A ladder of bounds on the lowest ¹Σ⁺, ³Σ⁺ and ³Π levels of two electrons on charges 5/2 and 1/2 at R = 0.8 bohr

Two electrons move in the continuum around fixed point charges: X(1) and X(2) are a distance R apart, where R = 0.8. In atomic units Ĥ = h₁ + h₂ + 1/r₁₂, with h = −∇²/2 − (5/2)/r_X(1) − (1/2)/r_X(2). Energies omit the Coulomb energy among the centres, (5/4)/0.8 = 1.5625. The point group is C∞v, of whose rotations about the z axis only multiples of 45° are used to sort the states. In each of the sectors ¹Σ⁺ (totally symmetric), ³Σ⁺ and ³Π (transforming like x), the levels are E₀ ≤ E₁ ≤ …, with each multiplet counted once. Enclose E₀.

Bounds are rounded outwards (lower ones and ρ down, upper ones up). Percentage gaps come from the printed numbers.

The simplest bound unites the centres. With the hydrogen-like g_A = −∇²/2 − 3/r_A, h = (5/6)g_X(1) + (1/6)g_X(2), so dropping the repulsion and filling each g's shells gives at least −9 for singlets (1s²) and −5.625 for triplets (1s 2s). The states of h below −0.24 are counted by the eigenvalues above 1 of its Birman–Schwinger kernel. Expanding that in 1300 Sturmians, with a bound on the rest, shows that eigenvalue number 31 is at most 0.878, so there are only 30: 10×σ + 6×π + 3×δ + φ. Gaussian orbitals |i⟩ approximate those, and 5×σ + 3×π + δ more allow for correlation. Bounds on their residuals prove h ≥ Σ eᵢ|i⟩⟨i| − 0.24(1 − P), where P projects on all 43. These are the main ones used below, with their radius about the centre of charge, their mean inverse distance from each kind of centre (which shows where they sit) and their e:

orbital | √⟨r²⟩ | ⟨1/r_X(1)⟩ | ⟨1/r_X(2)⟩ | e
1σ | 0.678 | 2.53 | 1.26 | −3.735
2σ | 1.75 | 0.80 | 0.97 | −1.206
1π | 1.90 | 0.71 | 0.64 | −1.082
3σ | 2.35 | 0.68 | 0.50 | −1.018
4σ | 4.3 | 0.35 | 0.39 | −0.522
5σ | 3.7 | 0.34 | 0.35 | −0.506
2π | 3.7 | 0.34 | 0.34 | −0.503
3π | 4.6 | 0.32 | 0.30 | −0.488
4π | 7.5 | 0.19 | 0.19 | −0.283

¹Σ⁺ has 15·16/2 (σ⊗σ) + 9·10/2 (π⊗π) + 4·5/2 (δ⊗δ) + 1·2/2 (φ⊗φ) = 176 configurations. ³Σ⁺ has 15·14/2 (σ⊗σ) + 9·8/2 (π⊗π) + 4·3/2 (δ⊗δ) = 147 configurations. ³Π has 15·9 (σ⊗π) + 9·4 (π⊗δ) + 4·1 (δ⊗φ) = 175 configurations. Without repulsion a configuration has its bare energy, the sum of its e. A state with an electron outside P is only known to lie above −3.735 − 0.24 = −3.975, a ceiling on every bound from these orbitals. Bazley's projection restores part of the repulsion: by Cauchy–Schwarz, 1/r₁₂ is at least the operator that is (Q r₁₂ Q)⁻¹ on a set Q of configurations and 0 elsewhere, so that replacement lowers every level.

Alone in Q, a configuration is lifted by 1/⟨r₁₂⟩, which is less than its true ⟨1/r₁₂⟩, while the others stay at their bare energies. The lowest few are:

sector | configuration | bare | ⟨r₁₂⟩ | bare + 1/⟨r₁₂⟩ | ⟨1/r₁₂⟩
¹Σ⁺ | (1σ)² | −3.735 − 3.735 = −7.470 | 0.8530 | −6.30 | 1.59
¹Σ⁺ | 1σ 2σ | −3.735 − 1.206 = −4.941 | 1.661 | −4.34 | 0.827
¹Σ⁺ | 1σ 3σ | −3.735 − 1.018 = −4.753 | 2.217 | −4.30 | 0.637
¹Σ⁺ | 1σ 4σ | −3.735 − 0.522 = −4.257 | 4.088 | −4.01 | 0.347
³Σ⁺ | 1σ 2σ | −3.735 − 1.206 = −4.941 | 1.811 | −4.39 | 0.663
³Σ⁺ | 1σ 3σ | −3.735 − 1.018 = −4.753 | 2.262 | −4.31 | 0.522
³Σ⁺ | 1σ 4σ | −3.735 − 0.522 = −4.257 | 4.109 | −4.01 | 0.312
³Σ⁺ | 1σ 5σ | −3.735 − 0.506 = −4.241 | 3.529 | −3.96 | 0.336
³Π | 1σ 1π | −3.735 − 1.082 = −4.817 | 1.911 | −4.29 | 0.630
³Π | 1σ 2π | −3.735 − 0.503 = −4.238 | 3.553 | −3.96 | 0.333
³Π | 1σ 3π | −3.735 − 0.488 = −4.223 | 4.324 | −3.99 | 0.300
³Π | 1σ 4π | −3.735 − 0.283 = −4.018 | 7.019 | −3.88 | 0.187

With Q made of all configurations of the lowest orbitals (10 s in all), each sector's first two levels are bounded as follows:

orbitals | size of Q in ¹Σ⁺ | E₀ ≥ | E₁ ≥ | size of Q in ³Σ⁺ | E₀ ≥ | E₁ ≥ | size of Q in ³Π | E₀ ≥ | E₁ ≥
1 | 1 | −6.298 | −4.941 | 0 | −4.941 | −4.753 | 0 | −4.817 | −4.238
2 | 3 | −6.288 | −4.753 | 1 | −4.753 | −4.389 | 0 | −4.817 | −4.238
4 | 4 | −6.284 | −4.753 | 1 | −4.753 | −4.389 | 2 | −4.294 | −4.238
5 | 7 | −6.261 | −4.336 | 3 | −4.392 | −4.301 | 3 | −4.290 | −4.238
7 | 16 | −6.258 | −4.329 | 10 | −4.385 | −4.300 | 5 | −4.290 | −4.238
13 | 22 | −6.256 | −4.328 | 13 | −4.384 | −4.299 | 18 | −4.284 | −4.018
17 | 52 | −6.250 | −4.325 | 39 | −4.381 | −4.294 | 30 | −4.283 | −4.018
30 | 83 | −6.247 | −4.324 | 63 | −4.380 | −4.292 | 81 | −4.281 | ceiling
36 | 121 | −6.211 | −4.307 | 97 | −4.368 | −4.281 | 123 | −4.271 | ceiling
43 | 176 | −6.087 | −4.281 | 147 | −4.354 | −4.272 | 175 | −4.259 | ceiling

For a normalized ψ of K symmetrized correlated Gaussians, λ = ⟨Ĥ⟩ is an upper bound and r = (Ĥ − λ)ψ is the residual. If λ < ρ ≤ E₁, then (Ĥ − E₀)(Ĥ − ρ) ≥ 0, which gives Temple's E₀ ≥ λ − ‖r‖²/(ρ − λ). Even with half its kinetic energy, h is certified to stay above −7. So with T the electrons' kinetic energy and any s > 0, Ĥ + c ≥ (T + s)/2 for c = 14 + s/2. Dividing the product by Ĥ + c discounts the residual's short wavelengths, and gives the weighted bound E₀ ≥ λ − μ(ρ + c)/(ρ − λ) for a certified μ ≥ 2⟨r|(T + s)⁻¹|r⟩. Both norms are rounded up far enough to cover the rounding of λ.

¹Σ⁺ has ρ = −4.281, s = 5 and c = 16.5:

K | λ | ‖r‖² | μ | Temple's bound | weighted bound | seconds
2 | −5.886 | 17.3 | 0.267 | −16.7 | −7.919 | 0.03
4 | −5.980 | 11.1 | 0.0813 | −12.52 | −6.565 | 0.05
8 | −6.011 | 6.13 | 0.0185 | −9.56 | −6.142 | 0.1
16 | −6.0188 | 3.84 | 0.00362 | −8.23 | −6.0443 | 0.2
32 | −6.02017 | 1.24 | 0.000382 | −6.734 | −6.02286 | 0.5
64 | −6.020323 | 0.453 | 2.24×10⁻⁵ | −6.281 | −6.020481 | 1.2
128 | −6.0203316 | 0.204 | 1.47×10⁻⁶ | −6.138 | −6.0203420 | 4.2

In the last row ρ − λ = 1.7393316, so the weighted bound subtracts 1.47×10⁻⁶·12.219/1.7393316 ≤ 0.0000104.

³Σ⁺ has ρ = −4.272, s = 5 and c = 16.5:

K | λ | ‖r‖² | μ | Temple's bound | weighted bound | seconds
4 | −4.290 | 5.73 | 0.0255 | −322.7 | −21.613 | 0.05
8 | −4.323 | 6.20 | 0.0340 | −125.9 | −12.475 | 0.1
16 | −4.343 | 3.77 | 0.00991 | −57.5 | −6.050 | 0.3
32 | −4.3480 | 1.79 | 0.00171 | −28.0 | −4.6232 | 0.6
64 | −4.3488 | 0.664 | 0.000164 | −13.00 | −4.3750 | 1.4
128 | −4.34887 | 0.263 | 1.58×10⁻⁵ | −7.78 | −4.35139 | 4.2
256 | −4.348881 | 0.169 | 2.93×10⁻⁶ | −6.55 | −4.349348 | 15

In the last row ρ − λ = 0.076881, so the weighted bound subtracts 2.93×10⁻⁶·12.228/0.076881 ≤ 0.000467.

³Π has ρ = −3.975, s = 5 and c = 16.5 (its Gaussians also reach ³Φ, which Bazley's bound puts above −3.975):

K | λ | ‖r‖² | μ | Temple's bound | weighted bound | seconds
2 | −4.118 | 11.2 | 0.202 | −82.5 | −21.811 | 0.03
4 | −4.214 | 8.10 | 0.0653 | −38.2 | −7.637 | 0.07
8 | −4.244 | 5.00 | 0.0151 | −22.9 | −4.948 | 0.1
16 | −4.2529 | 2.09 | 0.00237 | −11.78 | −4.3598 | 0.3
32 | −4.2540 | 0.777 | 0.000243 | −7.04 | −4.2650 | 0.8
64 | −4.25415 | 0.446 | 3.70×10⁻⁵ | −5.86 | −4.25582 | 2.1
128 | −4.254167 | 0.178 | 1.24×10⁻⁵ | −4.892 | −4.254724 | 6.0

In the last row ρ − λ = 0.279167, so the weighted bound subtracts 1.24×10⁻⁵·12.525/0.279167 ≤ 0.000557.

Here are the lower bounds together. In brackets is each one's gap to the best upper bound, relative to the ionization energy (the ion's ground energy, from a separate trial function, less this level's upper bound: −3.735 + 6.020 = 2.285 for ¹Σ⁺, −3.735 + 4.348 = 0.613 for ³Σ⁺, −3.735 + 4.254 = 0.519 for ³Π).

method | ¹Σ⁺ | ³Σ⁺ | ³Π
united centres | −9 (130%) | −5.625 (208%) | −5.625 (264%)
bare | −7.470 (63%) | −4.941 (97%) | −4.817 (108%)
Bazley, one configuration | −6.298 (12%) | −4.753 (66%) | −4.294 (7.7%)
Bazley, 43 orbitals | −6.087 (2.9%) | −4.354 (0.84%) | −4.259 (0.93%)
Temple | −6.138 (5.1%) | −6.55 (359%) | −4.892 (123%)
weighted | −6.0203420 (0.00046%) | −4.349348 (0.076%) | −4.254724 (0.11%)
E₀ ∈ | [−6.0203420, −6.0203316] | [−4.349348, −4.348881] | [−4.254724, −4.254167]

³Σ⁺ − ¹Σ⁺ is in [1.6709836, 1.6714610], and the first row whose bound on ³Σ⁺ proves that order is "united centres". ³Π − ¹Σ⁺ is in [1.7656076, 1.7661750], and the first row whose bound on ³Π proves that order is "united centres". Adding 1.5625 for the centres puts ¹Σ⁺ above −4.458, at least 0.327 above separated centres with two 1s electrons on a charge 5/2 (at most −(5/2 − 5/16)² ≤ −4.785, by a screened 1s² trial function). Adding 1.5625 for the centres puts ³Σ⁺ above −2.787, at least 0.463 above separated centres with one 1s electron on a charge 5/2 and one 1s electron on a charge 1/2 (−25/8 − 1/8 = −3.25). The lowest triplet is ³Σ⁺, as the same methods give ³Π ≥ −4.254724 and at least −3.975 in every other sector. The last trial functions have these means, which are not bounds (Σ runs over the electrons, and equivalent centres are averaged):

state | kinetic energy | r₁₂ | 1/r₁₂ | Σ1/r_X(1) | Σ1/r_X(2)
¹Σ⁺ | 5.122 | 1.02 | 1.309 | 4.490 | 2.454
³Σ⁺ | 3.930 | 2.39 | 0.507 | 3.124 | 1.950
³Π | 3.716 | 2.51 | 0.486 | 3.031 | 1.755